The saturation field of the spin-½ Heisenberg cross-coupled ladder with ring exchange

Each cell n ∈ ℤ has spins aₙ and bₙ of length ½ (ħ = 1), and

H = H₀ − h Sᶻ_total, with H₀ = Σₙ [aₙ·aₙ₊₁ + bₙ·bₙ₊₁ + 2 aₙ·bₙ + 0.25 (aₙ·bₙ₊₁ + bₙ·aₙ₊₁) − 0.5 R(aₙ, bₙ, bₙ₊₁, aₙ₊₁)],

where R is the cyclic permutation of four spins plus its inverse. Bracket h_sat, the least h at which the polarized state is a ground state.

Bounds, and their ratios to the one-magnon threshold h₁, are rounded outwards (lower ones down, upper ones up), sometimes with a tiny safety margin. Those ratios and the excesses come from the printed numbers.

The polarized state has ⟨H₀⟩ = 2 × 1/4 + 2 × 1/4 + 2 × 0.25 × 1/4 − 0.5 × 2 = 0.125 per cell. A magnon (one spin lowered by a step) of momentum k costs an eigenvalue of h + T, where the Hermitian matrix T has

T_aa = −0.25, T_bb = −0.25, T_ab = 0.25 cos k.

With u = cos k, det(h + T) = (h − 0.25u − 0.25)(h + 0.25u − 0.25). This is h(h − 0.5) at k = 0 and h(h − 0.5) at k = π. Over all k, the largest root in h occurs at k = 0. Below it a magnon lowers the energy, so h_sat ≥ h₁ = 0.5, where det(h + T) = −0.0625(u − 1)(u + 1).

N magnons that change H₀ by E prove h_sat ≥ −E/N. On Bloch sums of the magnon pairs a₁b₁, a₁a₂, a₁b₂ and b₁a₂ with momentum 0, H₀ changes by [[−0.5, −0.75, 1, 1], [−0.75, −0.5, 0.5, 0.5], [1, 0.5, −1.25, −1], [1, 0.5, −1, −1.25]], with lowest level at most −3.3768, so h_sat ≥ 1.6884, above h₁. Each row below limits the span from the first magnon to the last, in sites ordered a₁, b₁, a₂, …, which cramps the larger N.

N | greatest span | states | momentum | mean span | h_sat ≥ | above h₁?
2 | 48 | 96 | 0 | 1.8 | 1.83714 | yes
3 | 24 | 552 | 0 | 4.0 | 1.85489 | yes
4 | 16 | 1120 | 0 | 6.1 | 2.02452 | yes
5 | 12 | 990 | 0 | 8.0 | 2.09894 | yes
6 | 12 | 1584 | 0 | 10.0 | 2.15726 | yes

The six magnons favour b₁a₂b₃a₄b₅a₆ (4.1%), a₁b₂a₃b₄a₅b₆ (4.1%) and a₁b₂b₃a₄b₅a₆ (2.8%), with the rest spread over other configurations. A matrix-product state of bond dimension 16 has ⟨H₀⟩ ≤ −2.345643 and ⟨Sᶻ⟩ ≥ 0.000000 per cell, which gives h_sat ≥ (0.125 + 2.345643)/(1 − 0.000000) ≥ 2.47064.

From above, H is the sum of the translates of

K = a₁·a₂ + b₁·b₂ + a₁·b₁ + a₂·b₂ + (1/4) (a₁·b₂ + b₁·a₂) − (1/2) R(a₁, b₁, b₂, a₂) − h[(1/2) (aᶻ₁ + aᶻ₂ + bᶻ₁ + bᶻ₂)],

whose polarized state lies below all its states with 1, 2, 3 and 4 magnons beyond h ≈ 0.500, 3.00000, 0.167 and 0.000, so h_sat ≤ 3.00001. Longer runs of sites, and added terms that cancel between translates, give these upper bounds:

best cluster tried of each length | equal shares | best terms added | excess over 2.47064 | time
a₁…b₂ | 3.00001 | 3.00001 | 21% | 0.05 s
a₁…a₃ | 3.417 | 2.558 | 3.5% | 0.07 s
a₁…b₃ | 2.642 | 2.483 | 0.50% | 0.1 s
a₁…a₄ | 2.985 | 2.4805 | 0.40% | 0.1 s
a₁…b₄ | 2.592 | 2.4805 | 0.40% | 0.3 s
a₁…a₅ | 2.850 | 2.47129 | 0.026% | 3 s

So 2.47064 ≤ h_sat ≤ 2.47129, which is 4.9 to 5.0 times h₁. The lower bound comes from the matrix-product state, and the upper from the row a₁…a₅, by separate certificates that are not printed.